Quantum bond vibrations in [16]annulene, C₁₆H₁₆

In a Su–Schrieffer–Heeger model without Coulomb terms, 16 π electrons in all, each of spin ½, move on 16 carbon atoms, bonded along 1–2–3–4–5–6–7–8–9–10–11–12–13–14–15–16–1. The one-electron matrix h has −t on each of the 16 bonds, and each t is the coordinate of its own untruncated oscillator, with the potential (t − 1)²/κ and the quantum ω. In units of an unstrained bond's hopping, κ = 0.8 and ω = 0.1. Enclose the ground energy E, counted from the free oscillators' zero-point energy.

Bounds are rounded outwards (lower ones down, upper ones up), and both terms of a bond's energy are rounded so as to lower it. The tables' gaps come from the printed numbers.

At t = 1, det(x + h) = x²(x − 2)(x + 2)(x² − 2)²(x⁴ − 4x² + 2)². The occupied Hückel levels are −2.000, −1.848, −1.848, −1.414, −1.414, −0.765, −0.765, 0, which before rounding give −20.109. A Lewis structure that doubles 1–16, 2–3, 4–5, 6–7, 8–9, 10–11, 12–13, 14–15, at t = 1.8, gives E ≤ −8·2.8 = −22.4.

At any geometry the electrons' energy is at least −tr|X|, with X = h − μ, and tr|X| ≤ tr(A + XA⁻¹X)/2 for every matrix A > 0. That is quadratic in the t's, so H lies above a set of softened harmonic oscillators. For μ = 0 and a diagonal A, each atom adds −A/2. A bond gains −ct², with c the mean of 1/A on its two atoms, and its ground energy is −c/(1 − κc) + (ω/2)(√(1 − κc) − 1).
A = 2.2, as in McClelland's bound, gives E ≥ −16·1.1 − 16(0.7143 + 0.0102) = −29.192.

From above, relaxing the bonds to t = 1 + κp, with p the bond order, moves the levels to −3.00, −2.77, −2.77, −2.13, −2.13, −1.19, −1.19, −0.33, at an elastic cost of 5.540. From the unrounded levels, that determinant gives E ≤ −25.501, and mixing in states with one phonon and one electron–hole pair gives E ≤ −25.557 (20 ms). The unrounded levels' HOMO–LUMO gap goes from 0 to 0.669. The tables give upper minus lower bound relative to the upper bound's gain over Hückel, here 5.448. The choice A = |X|, with μ at the Fermi level, makes the inequality exact at one geometry. At the relaxed one its diagonal is 1.94, 1.94, 1.94, 1.94, 1.94, 1.94, 1.94, 1.94, 1.94, 1.94, 1.94, 1.94, 1.94, 1.94, 1.94, 1.94. The first row is worked above, and the last bound is a separate certificate with a full matrix A.
A | E ≥ | gap
a number | −29.192 | 67%
|X| with every t ≈ 1.50 | no bound: A is singular | undefined
|X| at the relaxed geometry | no bound: the oscillators are unstable | undefined
optimized (6 ms) | −25.880 | 5.9%

The optimized A leaves frequencies of 0.18, 0.23, 0.23, 0.35, 0.35, 0.48, 0.48, 0.59, 0.59, 0.69, 0.69, 0.76, 0.76, 0.80, 0.80, 0.82 times ω. Against the determinant it loses 0.379, 4.8% of that in the potential's minimum and 95.2% in zero-point energy, while the phonon admixture gains 0.056. Uncertified:
bonds | relaxed t | mean t in the lower bound
1–2, 3–4, 5–6, 7–8, 9–10, 11–12, 13–14, 15–16 | 1.33 | 1.50
1–16, 2–3, 4–5, 6–7, 8–9, 10–11, 12–13, 14–15 | 1.67 | 1.50

one change | range of relaxed t | E ≥, relaxed A | E ≥, optimized A | E ≤ | gap
ω = 0.03 | as above | unstable | −25.617 | −25.518 | 1.8%
ω = 0.3 | as above | unstable | −26.514 | −25.653 | 16%
ω = 0.5 | as above | unstable | −27.054 | −25.735 | 23%
ω = 1 | as above | unstable | −28.234 | −25.896 | 40%
κ = 0.1 | 1.05 to 1.08 | unstable | −20.918 | −20.779 | 21%
κ = 0.2 | 1.10 to 1.15 | unstable | −21.645 | −21.452 | 14%
κ = 0.3 | 1.14 to 1.23 | unstable | −22.358 | −22.127 | 11%
κ = 1.2 | 1.44 to 2.04 | unstable | −28.725 | −28.376 | 4.2%
κ = 1.5 | 1.50 to 2.34 | unstable | −30.898 | −30.535 | 3.5%